Two-electron density-matrix bounds for formaldoxime (H₂CNOH), (12e, 10o)

The model geometry is planar Cs, with these bond lengths in Å: C–N 1.26; N–O 1.39; C–H1 1.09; C–H2 1.08; O–H3 0.97. Angles: O–N–C 116°, H1–C–N 124°, H2–C–N 116°, H3–O–N 105°. Dihedrals: O–N–C–H1 0°, H3–O–N–C 180°. H is the Coulomb Hamiltonian of 12 electrons in the 10 natural orbitals of a ¹A′ CASSCF/cc-pVDZ solution, with 6 inner orbitals (6 a′) kept full. This finite model is defined by its integrals in double precision, and its lower bounds say nothing about the continuum.

Orbitals (Cs labels; main atomic weights):
1 (a′): on N; N 2s 61%, N 2p 23%
2 (a″): O 2pπ
3 (a′): σ(C–N); N 2p 50%, C 2p 27%
4 (a′): σ(O–H3); O 2p 59%, H3 1s 26%
5 (a′): σ(N–O); O 2p 56%, N 2p 38%
6 (a″): π(C–N); C 2p 49%, N 2p 49%
7 (a″): π*(C–N); C 2p 50%, N 2p 45%
8 (a′): σ*(N–O); N 2p 43%, O 2p 33%
9 (a′): σ*(O–H3); H3 1s 57%, O 2p 22%, non-valence 10%
10 (a′): σ*(C–N); C 2p 29%, N 2p 27%, C 2s 23%

The determinant Φ with occupations |2222220000⟩ lies at −168.8551 hartree. E is H's lowest singlet eigenvalue, in millihartree (mEh) from there, and −E will be called the correlation energy. How closely does each positivity condition bound E, and what does it forbid?

Energy bounds are rounded outwards (lower ones down, upper ones up). The gaps and percentages that follow come from the printed numbers, and are rounded down where marked ≥.

⟨H⟩ is linear in the one- and two-electron density matrices (the moments), so its minimum under conditions that every state obeys is a lower bound, here certified in interval arithmetic. The minimizing moments are called the optimum. With annihilators a, occupations n = a†a and their total N, ⟨B†B⟩ ≥ 0 for any linear combination B of monomials aa (D), a†a† (Q) or a†a (G). For aaa (T1) or a†aa (T2), the three-electron terms cancel in ⟨B†B + BB†⟩ ≥ 0. The moments are spin-invariant, and obey the sum rules ⟨X(N − 12)⟩ = ⟨XS_z⟩ = 0 for X = 1 or a†a. So the 12 electrons form 21 singlet and 45 triplet pairs, and the 8 holes 10 and 18. The 1,391 distinct moments fill blocks of these sizes.
operators | A′ | A″
D, Q, spin 0 | 34 | 21
D, Q, spin 1 | 24 | 21
G, spin 0 | 58 | 42
G, spin 1 | 58 | 42
T1, spin 1/2 | 175 | 155
T1, spin 3/2 | 56 | 64
T2, spin 1/2 | 532 | 468
T2, spin 3/2 | 231 | 219

H couples Φ by V = 158 mEh to a function with occupations |2222202000⟩ that lies Δ = 745 above it, so those two alone reach about Δ/2 − √(V² + Δ²/4) = −32. Full CI (7,028 ¹A′ functions) gives a state Ψ with the leading weights |2222220000⟩ 0.921, |2222202000⟩ 0.027, |2222020200⟩ 0.012, |2212211001⟩ 0.0078, |2220220020⟩ 0.0066, |2122121100⟩ 0.0049 and occupations 1.995, 1.992, 1.981, 1.976, 1.961, 1.931, 0.078, 0.042, 0.024, 0.020. Ψ proves E ≤ −144.382 and is numerically exact, so a lower bound's gap to that is its own slack. Among cheaper upper bounds, CISD (175 functions) gives −135.6, CISDT (921 functions) gives −136.9 and CISDTQ (2,795 functions) gives −144.17.

In the ladder, Pauli caps each spin orbital at one electron. An eigenvalue is the least value of a condition's mean square over B with coefficients of norm 1, and the last column has those below −10⁻⁵ of the next two conditions, at each optimum.
conditions | E ≥ | gap | gap over −E | seconds | eigenvalues
D | −15525 | 15380.618 | 10653% | 1 | Q −5.0, G −30
D+Pauli | −10621 | 10476.618 | 7256% | 1 | Q −1.0, G −10
DQ | −1418 | 1273.618 | 882% | 0.8 | G −2.2, T1 −0.46
DG | −180.0 | 35.618 | 25% | 1.3 | Q −0.061, T1 −0.055
DQG | −159.44 | 15.058 | 10% | 1.4 | T1 −0.0049, T2 −0.0087
DQG+T1 | −152.51 | 8.128 | 5.6% | 3.5 | T2 −0.0052
DQG+T2 | −145.022 | 0.640 | 0.44% | 36 | –
DQG+T1+T2 | −145.022 | 0.640 | 0.44% | 37 | –

D alone lets orbital 4 [σ(O–H3)] hold 4.61 electrons, and Pauli closes 32% of the D gap.

The D+Pauli optimum violates Q, for example on orbitals 2 [O 2pπ] and 3 [σ(C–N)]. For B = a†₂↑a†₃↑, B†B = (1−n₂↑)(1−n₃↑) = 1 − n₂↑ − n₃↑ + n₂↑n₃↑ has the rounded mean 0.000 in Ψ, but −0.944 in that optimum. In all, Q closes 88% of the D+Pauli gap. Imposing this inequality alone gives E ≥ −10585, or 0.4% of the gain from Q. All of Q on these 2 orbitals gives E ≥ −10480, or 1.5% of that gain.

The DQ optimum violates G, for example on orbitals 6 [π(C–N)], 7 [π*(C–N)] and 8 [σ*(N–O)]. Take B₁ = a†₈↑a₇↓ and B₂ = a†₈↑a₆↓.
rounded mean of | Ψ | DQ
B₁†B₁ = n₇↓(1−n₈↑) = n₇↓ − n₇↓n₈↑ | 0.036 | 0.059
B₂†B₂ = n₆↓(1−n₈↑) = n₆↓ − n₆↓n₈↑ | 0.946 | 0.029
B₁†B₂ = (1 − n₈↑)a†₇↓a₆↓ | 0.000 | 0.472
In the last column the cross term's size exceeds the Cauchy–Schwarz limit √(0.059×0.029) = 0.041. For B = B₁ − B₂, ⟨B†B⟩ = 0.059 + 0.029 − 2×0.472 = −0.856, against 0.982 in Ψ. In all, G closes 99% of the DQ gap. Imposing this 2×2 block alone gives E ≥ −1402, or 1.3% of the gain from G. All of G on these 3 orbitals gives E ≥ −1370, or 3.8% of that gain.

The DG optimum violates Q, for example on orbital 2 [O 2pπ]. For B = a†₂↑a†₂↓, B†B = (1−n₂↑)(1−n₂↓) = 1 − n₂↑ − n₂↓ + n₂↑n₂↓ has the mean 0.001 in Ψ, but −0.010 in that optimum. In all, Q closes 58% of the DG gap. Imposing this inequality alone gives E ≥ −179.3, or 3.4% of the gain from Q.

The DQG optimum violates T1, for example on orbitals 6 [π(C–N)], 7 [π*(C–N)] and 10 [σ*(C–N)]. For B = a₁₀↑a₇↑a₆↑ (braces are anticommutators), {B†, B} = n₆↑n₇↑n₁₀↑ + (1−n₆↑)(1−n₇↑)(1−n₁₀↑) = 1 − n₆↑ − n₇↑ − n₁₀↑ + n₆↑n₇↑ + n₆↑n₁₀↑ + n₇↑n₁₀↑ has the mean 0.0005 in Ψ, but −0.0008 in that optimum. In all, T1 closes 46% of the DQG gap. Imposing this inequality alone gives E ≥ −159.40, or 0.6% of the gain from T1. All of T1 on these 3 orbitals gives E ≥ −159.40, or 0.6% of that gain.

The DQG optimum violates T2, for example on orbitals 5 [σ(N–O)], 6 [π(C–N)], 7 [π*(C–N)] and 8 [σ*(N–O)]. Take B₁ = a†₇↓a₈↑a₆↑ and B₂ = a†₈↓a₈↑a₅↑.
rounded mean of | Ψ | DQG
{B₁†, B₁} = n₆↑(1−n₇↓)n₈↑ + (1−n₆↑)n₇↓(1−n₈↑) = n₇↓ − n₆↑n₇↓ + n₆↑n₈↑ − n₇↓n₈↑ | 0.0455 | 0.0489
{B₂†, B₂} = n₅↑n₈↑(1−n₈↓) + (1−n₅↑)(1−n₈↑)n₈↓ | 0.0019 | −0.0005
{B₁†, B₂} = −[n₈↑ + (1−n₈↑)]a†₆↑a†₈↓a₇↓a₅↑ = −a†₆↑a†₈↓a₇↓a₅↑ | −0.0036 | −0.0077
The last column's −0.0005 for B₂ is already impossible, and the cross term makes it worse. For B = B₁ + 4B₂, ⟨B†B + BB†⟩ = 0.0489 − 16×0.0005 − 8×0.0077 = −0.0207, against 0.0471 in Ψ. In all, T2 closes 96% of the DQG gap. Imposing this 2×2 block alone gives E ≥ −159.28, or 1.1% of the gain from T2. All of T2 on these 4 orbitals gives E ≥ −159.23, or 1.5% of that gain.

The DQG+T1 optimum violates T2, for example on orbitals 1 [on N], 6 [π(C–N)], 7 [π*(C–N)] and 8 [σ*(N–O)]. Take B₁ = a†₆↓a₇↓a₁↑ and B₂ = a†₁↓a₈↓a₁↑.
rounded mean of | Ψ | DQG+T1
{B₁†, B₁} = n₁↑(1−n₆↓)n₇↓ + (1−n₁↑)n₆↓(1−n₇↓) = n₆↓ − n₁↑n₆↓ + n₁↑n₇↓ − n₆↓n₇↓ | 0.0341 | 0.0358
{B₂†, B₂} = n₁↑(1−n₁↓)n₈↓ + (1−n₁↑)n₁↓(1−n₈↓) | 0.0009 | 0.0001
{B₁†, B₂} = −[n₁↑ + (1−n₁↑)]a†₁↓a†₇↓a₈↓a₆↓ = −a†₁↓a†₇↓a₈↓a₆↓ | −0.0033 | −0.0041
In the last column the cross term's size exceeds the Cauchy–Schwarz limit √(0.0358×0.0001) = 0.0019. For B = B₁ + 6B₂, ⟨B†B + BB†⟩ = 0.0358 + 36×0.0001 − 12×0.0041 = −0.0098, against 0.0269 in Ψ. In all, T2 closes 92% of the DQG+T1 gap. Imposing this 2×2 block alone gives E ≥ −152.47, or 0.5% of the gain from T2. All of T2 on these 4 orbitals gives E ≥ −152.41, or 1.3% of that gain.

The optima's moments, here and above, are uncertified. In this selection, n with no arrow counts both spins, and S is an orbital's spin.
rounded mean of | Ψ | DQG+T1+T2 | DQG+T1 | DQG | DQ
n₁ | 1.995 | 1.995 | 1.992 | 1.990 | 1.813
n₂ | 1.992 | 1.991 | 1.988 | 1.987 | 1.129
n₃ | 1.981 | 1.981 | 1.980 | 1.979 | 1.439
n₄ | 1.976 | 1.976 | 1.974 | 1.972 | 1.236
n₅ | 1.961 | 1.961 | 1.959 | 1.957 | 1.607
n₆ | 1.931 | 1.931 | 1.926 | 1.923 | 1.413
n₇ | 0.078 | 0.079 | 0.085 | 0.095 | 1.014
n₈ | 0.042 | 0.042 | 0.047 | 0.046 | 0.856
n₉ | 0.024 | 0.024 | 0.028 | 0.028 | 0.907
n₁₀ | 0.020 | 0.020 | 0.022 | 0.022 | 0.586
a†₇↑a†₇↓a₆↓a₆↑ | −0.163 | −0.163 | −0.169 | −0.172 | 0.000
a†₈↑a†₈↓a₅↓a₅↑ | −0.113 | −0.113 | −0.116 | −0.119 | −0.120
a†₉↑a†₉↓a₄↓a₄↑ | −0.084 | −0.084 | −0.085 | −0.088 | −0.086
S₅·S₈ | −0.007 | −0.006 | −0.007 | −0.008 | 0.018
S₆·S₇ | −0.007 | −0.006 | −0.006 | −0.006 | 0.000

So −145.022 ≤ E ≤ −144.382. CISD provably holds at least 135.6/159.44 ≥ 85.0% of the correlation energy by DQG, and 135.6/145.022 ≥ 93.5% by DQG+T1+T2.